Lattice gas on the triangular bilayer, with a hard core, V₂ and V₃

The infinite triangular bilayer consists of the integer points (x, y, z) with z = 0 or 1, with metric R² = x² + xy + y² + z². Each site has an occupation n = 0 or 1, and H = Σ V nᵢnⱼ, counting each pair once, with couplings labelled by symmetry class. No two particles may form a pair of class 1 or 1′.

class | R² | example | pairs per site
1 | 1 | (0,0,0) to (1,0,0), Δz = 0 | 3
1′ | 1 | (0,0,0) to (0,0,1), Δz = ±1 | 1/2
2 | 2 | (0,0,0) to (1,0,1) | 3
3 | 3 | (0,0,0) to (1,1,0) | 3

Bound the least energy per site E₀ at each density θ from 0 to close packing, for (V₂, V₃) = (−20, 17), (3, −1), (4, 1) and (2, 1).

With spatial averages θ = ⟨n⟩ and P = ⟨nᵢnⱼ⟩, the energy per site is E = 3V₂P₂ + 3V₃P₃. An inequality that holds in every state of a small cluster can be averaged over all the cluster's symmetry images. That makes it a linear constraint on these moments in any configuration, periodic or not. Below, a, b, c, … are the values on a cluster's sites, in order, and brackets give the classes of their pairs. Coexisting domains of two structures attain the chord between their points (θ, E). Kanamori's method proves a chord to be E₀ by writing E minus the chord as a sum of nonnegative terms.

For (−20, 17), E = −60P₂ + 51P₃. A search of periodic cells suggests these structures, with moments (θ, P₂, P₃):
I: the empty lattice; (0, 0, 0); E = 0
II: particles only at (0,0,0), (1,0,1), with periods (2,0,0), (0,2,0) (8-site cell); (1/4, 1/12, 0); E = −5
III: particles only where x − y + z ≡ 0 mod 3 (6-site cell); (1/3, 1/6, 1/3); E = 7

On the 6-site cluster a (0,0,0), b (1,0,0), c (0,1,0), d (1,1,0), e (1,0,1), f (0,1,1) [ab, ac, bc, bd, be, cd, cf, ef excluded; ae, af, bf, ce, de, df in class 2; ad in 3], the integer N = a+b+c+d−e−f has ⟨N⟩ = 2θ and ⟨N²⟩ = 6θ − 12P₂ + 2P₃, so N(N−1) ≥ 0 gives L₁ = 2θ − 6P₂ + P₃ ≥ 0.
Chord I–II is exact, as E + 20θ = 10L₁ + 41P₃ ≥ 0.
On the rhombus a (0,0,0), b (1,0,0), c (0,1,0), d (1,1,0) [ab, ac, bc, bd, cd excluded; ad in 3], N = a+b+c+d has ⟨N⟩ = 4θ and ⟨N²⟩ = 4θ + 2P₃, so (N−1)(N−2) ≥ 0 gives L₂ = 1 − 4θ + P₃ ≥ 0.
Chord II–III is exact, as E − (144θ − 41) = 10L₁ + 41L₂ ≥ 0.
On (0,0,0), (1,1,0) [in class 3], L₃ = ⟨b(1−a)⟩ = θ − P₃ ≥ 0.
Also 1/3 − θ = (1/3)L₂ + (1/3)L₃, so III is close-packed.

So at chemical potential μ the ground state has θ = 1/4 for −20 < μ < 144. A linear program at fixed θ also bounds E₀, starting from the range that the one-site moment leaves each term alone (Fréchet's inequalities). The table gives its bound at the θ of II and III as larger clusters are admitted, and the worst gap there, relative to |E| = 7 of III.

θ | 1/4 | 1/3 | gap
each term alone (Fréchet) | −15 | −20 | 386%
plus L on ≤ 4 sites | −15 | −3 | 143%
plus L on ≤ 6 sites | −5 | 7 | 0

For (3, −1), E = 9P₂ − 3P₃. The candidates are:
I: θ = 0, E = 0
IV: particles only at (0,0,0), with periods (1,1,0), (−1,2,0) (6-site cell); (1/6, 0, 1/6); E = −1/2
III: θ = 1/3, E = 1/2

Chord I–IV is exact, as E + 3θ = 3L₃ + 9P₂ ≥ 0.
On a (0,0,0), b (1,0,0), c (0,1,0), d (0,0,1), e (1,0,1), f (0,1,1) [ab, ac, ad, bc, be, cf, de, df, ef excluded; ae, af, bd, bf, cd, ce in 2], N = a+b+c+d+e+f has ⟨N⟩ = 6θ and ⟨N²⟩ = 6θ + 12P₂, so (N−1)(N−2) ≥ 0 gives L₄ = 1 − 6θ + 6P₂ ≥ 0.
Chord IV–III is exact, as E − (6θ − 3/2) = 3L₃ + (3/2)L₄ ≥ 0.
So θ = 1/6 for −3 < μ < 6.

For (4, 1), E = 12P₂ + 3P₃. The candidates are:
I: θ = 0, E = 0
V: particles only at (0,0,0), with periods (2,0,0), (0,2,0) (8-site cell); (1/8, 0, 0); E = 0
VI: particles only where x − y + 3z ≡ 0 mod 6 (12-site cell); (1/6, 0, 1/18); E = 1/6
II: θ = 1/4, E = 1
III: θ = 1/3, E = 3

Chord I–V is exact, as E = 12P₂ + 3P₃ ≥ 0.
On a (1,−1,0), b (0,0,0), c (1,0,0), d (2,0,0), e (0,1,0), f (1,1,0), g (0,0,1), k (1,0,1), l (2,0,1), m (0,1,1), o (1,1,1), add these lines, whose means follow the arrows:
  l − (b + c + d + e + f + g + k + m + o) → −8θ
  2(ag + eg) + bk + bm + cg + cm + co + dk + do + ek + eo + fk + fl + fm → 16P₂
  2ae + bf + de + go + lm → 6P₃
  bd − gl → 0, in a further class 4, with R² = 4
  bo + dm + fg − el − 2al → 0, in a further class 4′, with R² = 4
  dg − bl → 0, in a further class 5, with R² = 5
Over 91 allowed states the least sum is −1, so L₅ = 1 − 8θ + 16P₂ + 6P₃ ≥ 0.
Chord V–VI is exact, as E − (4θ − 1/2) = (1/2)L₅ + 4P₂ ≥ 0.
On a (1,−1,0), b (0,0,0), c (1,0,0), d (2,0,0), e (0,1,0), f (1,1,0), g (0,0,1), k (1,0,1), l (0,1,1), m (1,1,1), add:
  −(b + c + e + f + g + k + m) → −7θ
  bk + bl + cg + cm + eg + ek + em + fk + fl → 9P₂
  ad + bf + gm → 3P₃
  bm + fg − (al + dl) → 0, in class 4′
Over 68 allowed states the least sum is −1, so L₆ = 1 − 7θ + 9P₂ + 3P₃ ≥ 0.
Chord VI–II is exact, as E − (10θ − 3/2) = (1/2)L₄ + L₆ ≥ 0.
Chord II–III is exact, as E − (24θ − 5) = 3L₂ + 2L₄ ≥ 0.
So θ = 1/8 for 0 < μ < 4, θ = 1/6 for 4 < μ < 10 and θ = 1/4 for 10 < μ < 24. At θ = 1/3 the linear program's bound, with Fréchet's inequalities always kept, drops from 3 to 13/9 without L₄. No other single L matters there.

For (2, 1), E = 6P₂ + 3P₃. The candidates are:
I: θ = 0, E = 0
V: θ = 1/8, E = 0
II: θ = 1/4, E = 1/2
III: θ = 1/3, E = 2

Chord I–V is exact, as E = 6P₂ + 3P₃ ≥ 0.
On a (1,0,0), b (2,0,0), c (0,1,0), d (1,1,0), e (2,1,0), f (0,2,0), g (1,2,0), k (1,0,1), l (2,0,1), m (0,1,1), o (1,1,1), p (2,1,1), r (0,2,1), s (1,2,1), add:
  −(a + b + c + e + f + g + k + l + m + p + r + s) − 2(d + o) → −16θ
  al + am + ao + bk + bo + bp + ck + co + cr + dk + dl + dm + dp + dr + ds + el + eo + es + fm + fo + fs + go + gp + gr → 24P₂
  ae + af + bc + bg + cg + ef + kp + kr + lm + ls + ms + pr → 12P₃
Over 235 allowed states the least sum is −2, so L₇ = 1 − 8θ + 12P₂ + 6P₃ ≥ 0.
Chord V–II is exact, as E − (4θ − 1/2) = (1/2)L₇ ≥ 0.
Chord II–III is exact, as E − (18θ − 4) = 3L₂ + L₄ ≥ 0.
So θ = 1/8 for 0 < μ < 4 and θ = 1/4 for 4 < μ < 18. At θ = 1/3 the linear program's bound drops from 2 to 11/9 without L₄. No other single L matters there.

The searches whose results were kept took 0.3 s, with candidate clusters and inequalities already listed.